The best order of 5 unequal ions in a linear harmonic trap

5 classical particles move on the x axis: 2 of kind A (charge q = 1, trap energy 1.5x²), 2 of kind B (charge q = 1, trap energy 2x²) and 1 of kind C (charge q = 4, trap energy x²). A pair at distance r adds qq′/r. Find the order in the ground state, and enclose its energy E₀.

Bounds, including the cost of other orders, are rounded outwards (lower ones down, upper ones up), and the closest rival's energy down and its slack up. Percentages come from the printed bounds.

Clusters first. Write each trap energy as kx²/2. The k total 16, so Lagrange's identity bounds the trap energy below by Σ_pairs kk′r²/32, and each pair can be minimized alone.
pair | number | energy | best r | minimum
AA | 1 | (9/32)r² + 1/r | 1.211 | 1.2382
AB | 4 | (3/8)r² + 1/r | 1.101 | 1.3628
AC | 2 | (3/16)r² + 4/r | 2.201 | 2.7257
BB | 1 | (1/2)r² + 1/r | 1 | 1.5000
BC | 2 | (1/4)r² + 4/r | 2 | 3.0000
So E₀ ≥ 19.64. The sum of a triple's three such pair energies has the minimum (certified as below) ABA 4.293 (×2), AAC 7.008 (×1), ABB 4.642 (×2), ABC 7.290 (×4), BBC 7.804 (×1). Each pair lies in 3 triples, and dividing the total by 3 gives E₀ ≥ 20.61. The 5 clusters of 4, divided by 3, give 21.45.

In a fixed order each pair energy is convex in x′ − x, so it lies above its tangent at trial positions, a constant force qq′/r². The particles then decouple. With G the net force on one from the others, minimizing kx²/2 − Gx gives E ≥ E_trial − Σ (kx − G)²/(2k) for that whole order. Take AABBC at −1.28, −0.64, −0.06, 0.52, 1.95. For each later particle, a row gives the distance, the pair energy and the force on that particle.
A₁ | 0.64, 1.5625, 2.441 | 1.22, 0.8197, 0.672 | 1.8, 0.5556, 0.309 | 3.23, 1.2384, 0.383
A₂ | 0.58, 1.7241, 2.973 | 1.16, 0.8621, 0.743 | 2.59, 1.5444, 0.596
B₃ | 0.58, 1.7241, 2.973 | 2.01, 1.99, 0.99
B₄ | 1.43, 2.7972, 1.956
particle | G | kx | slack
A₁ | −3.805 | −3.84 | 0.00020
A₂ | −1.871 | −1.92 | 0.00040
B₃ | −0.318 | −0.24 | 0.00076
B₄ | 2.069 | 2.08 | 1.5×10⁻⁵
C₅ | 3.925 | 3.9 | 0.00016
The rows' pair energies sum to 4.1762 + 4.1306 + 3.7141 + 2.7972, and the trap adds 7.4225. The minimum for AABBC is therefore in [22.2390, 22.2407].

trial for AABBC | lower | upper | gap/E₀
equal spacing 0.8 from −1.5, matched to the equilibrium | 8 | 25 | 76%
equilibrium rounded to 0.1 | 21.57 | 22.32 | 3.4%
equilibrium rounded to 0.01 | 22.2390 | 22.2407 | 0.0076%
equilibrium rounded to 0.001 | 22.240334 | 22.240347 | 5.8×10⁻⁵%
Measured from the final upper bound, the cluster bounds leave 12%, 7.3% and 3.6%.

The closest rival, ABBAC, taken at −1.22, −0.55, 0.01, 0.61, 2.01, has the unbalanced forces 0.089, −0.115, 0.032, −0.051, 0.015, so it can't go below its energy less its slack, 22.2605 − 0.0036 = 22.2569. Certifying all 16 orders (up to reflection) at their equilibria, in interval arithmetic, took 0.03 s.
rank | order | spacings | E, at least
1 | AABBC | 0.64, 0.58, 0.58, 1.43 | 22.240343
2 | ABBAC | 0.66, 0.56, 0.60, 1.40 | 22.2599
3 | ABABC | 0.66, 0.55, 0.57, 1.43 | 22.424
4 | BABAC | 0.58, 0.56, 0.59, 1.40 | 22.787
5 | BBAAC | 0.60, 0.55, 0.59, 1.40 | 22.914
6 | BAABC | 0.58, 0.55, 0.57, 1.43 | 22.963
7 | ABBCA | 0.65, 0.56, 0.99, 0.91 | 27.35
8 | ACBAB | 0.91, 0.99, 0.56, 0.57 | 27.94
9 | ACABB | 0.90, 0.98, 0.54, 0.58 | 28.13
10 | AABCB | 0.62, 0.57, 0.95, 0.84 | 28.47
11 | ABACB | 0.64, 0.54, 0.95, 0.84 | 28.75
12 | ABCBA | 0.64, 0.86, 0.86, 0.64 | 29.23
13 | BAACB | 0.56, 0.54, 0.94, 0.83 | 29.36
14 | AACBB | 0.61, 0.87, 0.86, 0.58 | 29.77
15 | ABCAB | 0.64, 0.86, 0.87, 0.55 | 29.91
16 | BACAB | 0.55, 0.86, 0.86, 0.55 | 30.60
The first equilibrium's energy is at most 22.240344. So 22.240343 ≤ E₀ ≤ 22.240344, and the ground state is AABBC. Any inequivalent order costs at least 0.019 more, about 0.085% of E₀.